The best shape of cluster for the ionic Hubbard model on the simple cubic lattice at n = 5/4

Spin-½ electrons move on an infinite three-dimensional lattice with sites A and B in each cell. Each cell's bonds, with the far end's cell offset in brackets, are A–B, B–A(1,0,0), B–A(0,1,0), B–A(0,0,1), B–A(0,1,1), A–B(1,−1,−1). Each site has six bonds.

  H = −Σ_bonds t T_ij + Σ_sites [U d_i + ε n_i],

with T_ij = Σ_σ (c†_iσ c_jσ + h.c.), n_i = n_i↑ + n_i↓ and d_i = n_i↑ n_i↓. Here t = 1 and U = 12; ε = −1 on A; ε = 1 on B. There are n = 5/4 electrons per site, or 5/2 per cell, and e is the ground-state energy per site.

Which of these clusters of seven sites gives the highest lower bound on e? Sites are named by position, so B100 is site B of cell (1,0,0).
  (a) A021 B021 A022 B100 B101 B110 A111
  (b) A011 B011 A012 A021 B100 A101 B110
  (c) A011 B011 B101 B110 A111 A200 B200
  (d) A011 B011 A012 A021 A022 B100 B111
  (e) A011 A100 B100 A101 A110 A111 A200
  (f) A010 B010 B011 A021 B100 B110 A111
  (g) A000 B000 A001 B001 A011 A100 B100
  (h) A011 B011 A012 B100 A101 B101 A111
  (i) B010 A011 B011 A021 B100 A110 B110

Bounds are rounded outwards (lower ones down, upper ones up). Gaps come from the printed numbers.

Averaging a ground state over the lattice's symmetries keeps its energy and gives equivalent terms equal means. So if a cluster operator h has the same total coefficient, for each type of term, as one cell of H − μ Σ n_i, then 2e − 2.5μ = ⟨h⟩, which is at least the lowest level λ of h over all sectors of particle number and Sᶻ. Each bound has its own best μ, and a cluster's means refer to a mixture of the lowest states of h with the right density. A cell has six bonds, so with the sites numbered as listed, equal weights are:
cluster | bonds | shape | weight of a bond | of a site (A, B)
(a) | 12 16 23 47 57 67 | tree | 1 | 1/3, 1/4
(b) | 12 15 23 24 47 56 | tree | 1 | 1/4, 1/3
(c) | 12 25 35 45 57 67 | tree | 1 | 1/3, 1/4
(d) | 12 16 23 24 25 57 | tree | 1 | 1/4, 1/3
(e) | 13 23 34 35 36 37 | star | 1 | 1/6, 1
(f) | 12 24 34 37 46 57 67 | 4-ring, three dangling sites | 6/7 | 1/3, 1/4
(g) | 12 23 25 26 34 45 57 67 | two 4-rings, one dangling site | 3/4 | 1/4, 1/3
(h) | 12 14 23 27 36 45 47 56 67 | three 4-rings | 2/3 | 1/4, 1/3
(i) | 12 14 16 23 25 34 47 56 67 | three 4-rings | 2/3 | 1/3, 1/4

Upper bounds come from trial states. Uncorrelated sites, filled at random so as to minimize just the on-site terms, have energy 2.75. A Hartree–Fock state in a doubled cell (local spins up to 0.43, a net spin of 0.13 per site, densities that differ by up to 0.62 on equivalent sites) gives e ≤ 2.1055. Separate rods holding 2/3 of the bonds, in matrix-product states of bond dimension 120, give e ≤ 2.1027. A gap is the distance from a lower bound to 2.1027, relative to the energy 2.75 − 2.1027 = 0.6473 gained over the uncorrelated sites.

Each bound is at its best μ. N lists the particle numbers in one optimal mixture, with uncertified probabilities.
cluster | equal weights | optimized weights | gap | N | seconds
(a) | 0.4645 | 0.6584 | 223% | 8 (0.32), 9 (0.68) | 2
(b) | 0.3798 | 0.6365 | 227% | 8 (0.14), 9 (0.86) | 2
(c) | 0.6004 | 0.9267 | 182% | 8 (0.34), 9 (0.66) | 1
(d) | 0.5388 | 0.9296 | 181% | 8 (0.15), 9 (0.85) | 2
(e) | 1.3364 | 1.3364 | 118% | 8 (0.46), 10 (0.54) | 0.9
(f) | 0.7442 | 0.9607 | 176% | 8 (0.37), 9 (0.63) | 2
(g) | 0.9370 | 1.0882 | 157% | 8 (0.15), 9 (0.85) | 1
(h) | 1.0969 | 1.1257 | 151% | 8 (0.14), 9 (0.86) | 0.7
(i) | 1.1219 | 1.1539 | 147% | 8 (0.33), 9 (0.67) | 0.9

Cluster (e) is best either way. More bonds do not settle it: (h) has 9, against 6 in (e). Reweighting helps (d) most, by 0.3908.

The weights of (b), at μ = 10.29, round to
  h = −1.82 T_12 − 0.58 T_15 − 1.31 T_23 − 1.75 T_24 − 0.49 T_47 − 0.05 T_56 + 5.16 d_1 + 2.05 d_3 + 4.76 d_4 + 0.03 d_6 + 10.38 d_2 + 0.98 d_5 + 0.64 d_7 − 4.93 n_1 − 1.82 n_3 − 4.52 n_4 − 0.02 n_6 − 7.89 n_2 − 0.84 n_5 − 0.56 n_7.
With 0, 1, 2, … electrons the lowest levels are about 0.00, −9.47, −15.87, −19.98, −22.00, −23.33, −24.20, −24.413, −24.449, −24.453, −24.40, −24.16, −23.69, −21.60, −17.16. The proved minimum gives e ≥ [−24.4528 + 10.29 × 2.5]/2 = 0.6361. A separate certificate, not shown, has less rounded coefficients, and its own minimum over all particle numbers gives 0.6365.

The weights of (i), at μ = 10.05, round to
  h = −2.33(T_12 + T_14 + T_16)/3 − 3.67(T_23 + T_25 + T_34 + T_47 + T_56 + T_67)/6 + 12(d_2 + d_4 + d_6)/3 + 5.24 d_1 + 6.76(d_3 + d_5 + d_7)/3 − 11.05(n_2 + n_4 + n_6)/3 − 3.64 n_1 − 5.41(n_3 + n_5 + n_7)/3.
The levels are about 0.00, −5.25, −9.95, −13.53, −16.73, −18.85, −20.86, −22.65, −22.817, −22.817, −22.51, −21.70, −20.88, −18.87, −16.20. The proved minimum gives e ≥ [−22.8175 + 10.05 × 2.5]/2 ≥ 1.1537. A separate certificate with less rounded coefficients gives 1.1539.

For (e) the weights, at μ = 10.35, round to
  h = −6(T_13 + T_23 + T_34 + T_35 + T_36 + T_37)/6 + 12(d_1 + d_2 + d_4 + d_5 + d_6 + d_7)/6 + 12 d_3 − 11.35(n_1 + n_2 + n_4 + n_5 + n_6 + n_7)/6 − 9.35 n_3.
The levels are about 0.00, −10.08, −14.02, −15.83, −17.64, −19.44, −21.24, −22.95, −23.202, −23.195, −23.202, −23.186, −23.181, −21.54, −17.40. The proved minimum gives e ≥ [−23.2024 + 10.35 × 2.5]/2 = 1.3363. A separate certificate with less rounded coefficients gives 1.3364.

The gap 0.7663 of (e) splits among the terms of H by the difference of their uncertified means:
term | coefficient per site | mean in the bound | in the best trial state | part of the gap
T_ij | −3 | 0.6689 | 0.3257 | 1.0296
d_i on A | 6 | 0.3332 | 0.3777 | 0.2670
d_i on B | 6 | 0.2352 | 0.1553 | −0.4794
n_i on A | −0.5 | 1.3172 | 1.3681 | −0.0255
n_i on B | 0.5 | 1.1828 | 1.1319 | −0.0255
These approximate parts add up to 0.7662.

Two shapes can share H, each adding its own λ. Pairing (e) with (a), (b), (c), (d), (f), (g), (h) or (i) gains nothing at this precision.

Result: 1.3364 ≤ e ≤ 2.1027, a gap of 118%. The lower bound comes from the separate certificate for cluster (e).

With U tripled, the optimized bounds become (a) 7.1916, (b) 7.2196, (c) 7.3291, (d) 7.3884, (e) 7.6476, (f) 7.4281, (g) 7.5181, (h) 7.5456 and (i) 7.5467, so the lead is unchanged.